Testing eight moments of four fermion modes

The c are fermion operators, and n = c†c. Does any state have these means?
  (a) ⟨n₂⟩ = 0.86, ⟨n₄⟩ = 0.26, ⟨n₁n₂⟩ = 0.64, ⟨n₁n₃⟩ = 0.04, ⟨n₂n₃⟩ = 0.16, ⟨n₂c†₁c₄⟩ = −0.42, ⟨n₄c†₂c₃⟩ = 0, ⟨c†₁c†₃c₄c₂⟩ = −0.22
  (b) ⟨n₂⟩ = 0.9, ⟨n₄⟩ = 0.65, ⟨n₁n₂⟩ = 0.35, ⟨n₁n₃⟩ = 0.25, ⟨n₂n₃⟩ = 0.25, ⟨n₂c†₁c₄⟩ = 0, ⟨n₄c†₂c₃⟩ = −0.5, ⟨c†₁c†₃c₄c₂⟩ = −0.5
  (c) ⟨n₂⟩ = 0.3, ⟨n₄⟩ = 0.4, ⟨n₁n₂⟩ = 0.1, ⟨n₁n₃⟩ = 0.45, ⟨n₂n₃⟩ = 0.15, ⟨n₂c†₁c₄⟩ = −0.1, ⟨n₄c†₂c₃⟩ = −0.2, ⟨c†₁c†₃c₄c₂⟩ = −0.35
  (d) ⟨n₂⟩ = 0.25, ⟨n₄⟩ = 1, ⟨n₁n₂⟩ = 0.25, ⟨n₁n₃⟩ = 0.45, ⟨n₂n₃⟩ = 0.2, ⟨n₂c†₁c₄⟩ = 0.2, ⟨n₄c†₂c₃⟩ = −0.4, ⟨c†₁c†₃c₄c₂⟩ = 0.2

(a) For A = x₁·c†₂c₃c₁ + x₂·n₂c₄ + x₃·n₄c₁ with real x, every state has ⟨A†A + AA†⟩ = xᵀMx ≥ 0 (the T2 condition). Here Mᵢⱼ is the real part of ⟨Oᵢ†Oⱼ + OⱼOᵢ†⟩, for the operators O in A. The given means are real, so the adjoint of each operator has the same mean:
  M₁₁ = ⟨n₂⟩ − ⟨n₁n₂⟩ + ⟨n₁n₃⟩ − ⟨n₂n₃⟩; M₁₂ = −⟨c†₁c†₃c₄c₂⟩; M₁₃ = ⟨n₄c†₂c₃⟩
  M₂₂ = ⟨n₂⟩; M₂₃ = −⟨n₂c†₁c₄⟩
  M₃₃ = ⟨n₄⟩
With the given numbers, M = [[0.1, 0.22, 0], [0.22, 0.86, 0.42], [0, 0.42, 0.26]]. No principal 2 × 2 minor is negative. Completing squares,
  50xᵀMx = (1/5)(5x₁ + 11x₂)² + (1/13)(21x₂ + 13x₃)² − (983/65)x₂².

The squared forms are independent, so a negative coefficient makes xᵀMx negative for some x, and no state has these means. For example, A = −n₂c₄ + n₄c₁ + c†₂c₃c₁ demands 2⟨n₂⟩ + ⟨n₄⟩ − ⟨n₁n₂⟩ + ⟨n₁n₃⟩ − ⟨n₂n₃⟩ + 2⟨n₂c†₁c₄⟩ + 2⟨n₄c†₂c₃⟩ + 2⟨c†₁c†₃c₄c₂⟩ ≥ 0, but 2·0.86 + 0.26 − 0.64 + 0.04 − 0.16 + 2·(−0.42) + 2·(−0.22) = −0.06.

(b) With the given numbers, M = [[0.55, 0.5, −0.5], [0.5, 0.9, 0], [−0.5, 0, 0.65]]. Completing squares,
  20xᵀMx = (2/9)(5x₁ + 9x₂)² + (1/13)(−10x₁ + 13x₃)² − (263/117)x₁².

No state has these means: A = −n₂c₄ + n₄c₁ + 2c†₂c₃c₁ demands 5⟨n₂⟩ + ⟨n₄⟩ − 4⟨n₁n₂⟩ + 4⟨n₁n₃⟩ − 4⟨n₂n₃⟩ + 2⟨n₂c†₁c₄⟩ + 4⟨n₄c†₂c₃⟩ + 4⟨c†₁c†₃c₄c₂⟩ ≥ 0, but 5·0.9 + 0.65 − 4·0.35 + 4·0.25 − 4·0.25 + 4·(−0.5) + 4·(−0.5) = −0.25.

(c) With the given numbers, M = [[0.5, 0.35, −0.2], [0.35, 0.3, 0.1], [−0.2, 0.1, 0.4]]. Completing squares,
  20xᵀMx = (1/2)(−2x₁ + x₂ + 4x₃)² + 8(x₁ + x₂)² − (5/2)x₂².

No state has these means: A = −n₂c₄ + n₄c₁ + c†₂c₃c₁ demands 2⟨n₂⟩ + ⟨n₄⟩ − ⟨n₁n₂⟩ + ⟨n₁n₃⟩ − ⟨n₂n₃⟩ + 2⟨n₂c†₁c₄⟩ + 2⟨n₄c†₂c₃⟩ + 2⟨c†₁c†₃c₄c₂⟩ ≥ 0, but 2·0.3 + 0.4 − 0.1 + 0.45 − 0.15 + 2·(−0.1) + 2·(−0.2) + 2·(−0.35) = −0.1.

(d) With the given numbers, M = [[0.25, −0.2, −0.4], [−0.2, 0.25, −0.2], [−0.4, −0.2, 1]]. Completing squares,
  20xᵀMx = (1/5)(5x₁ − 4x₂ − 8x₃)² + (1/45)(9x₂ − 52x₃)² − (476/9)x₃².

No state has these means: A = n₂c₄ + n₄c₁ + c†₂c₃c₁ demands 2⟨n₂⟩ + ⟨n₄⟩ − ⟨n₁n₂⟩ + ⟨n₁n₃⟩ − ⟨n₂n₃⟩ − 2⟨n₂c†₁c₄⟩ + 2⟨n₄c†₂c₃⟩ − 2⟨c†₁c†₃c₄c₂⟩ ≥ 0, but 2·0.25 + 1 − 0.25 + 0.45 − 0.2 − 2·0.2 + 2·(−0.4) − 2·0.2 = −0.1.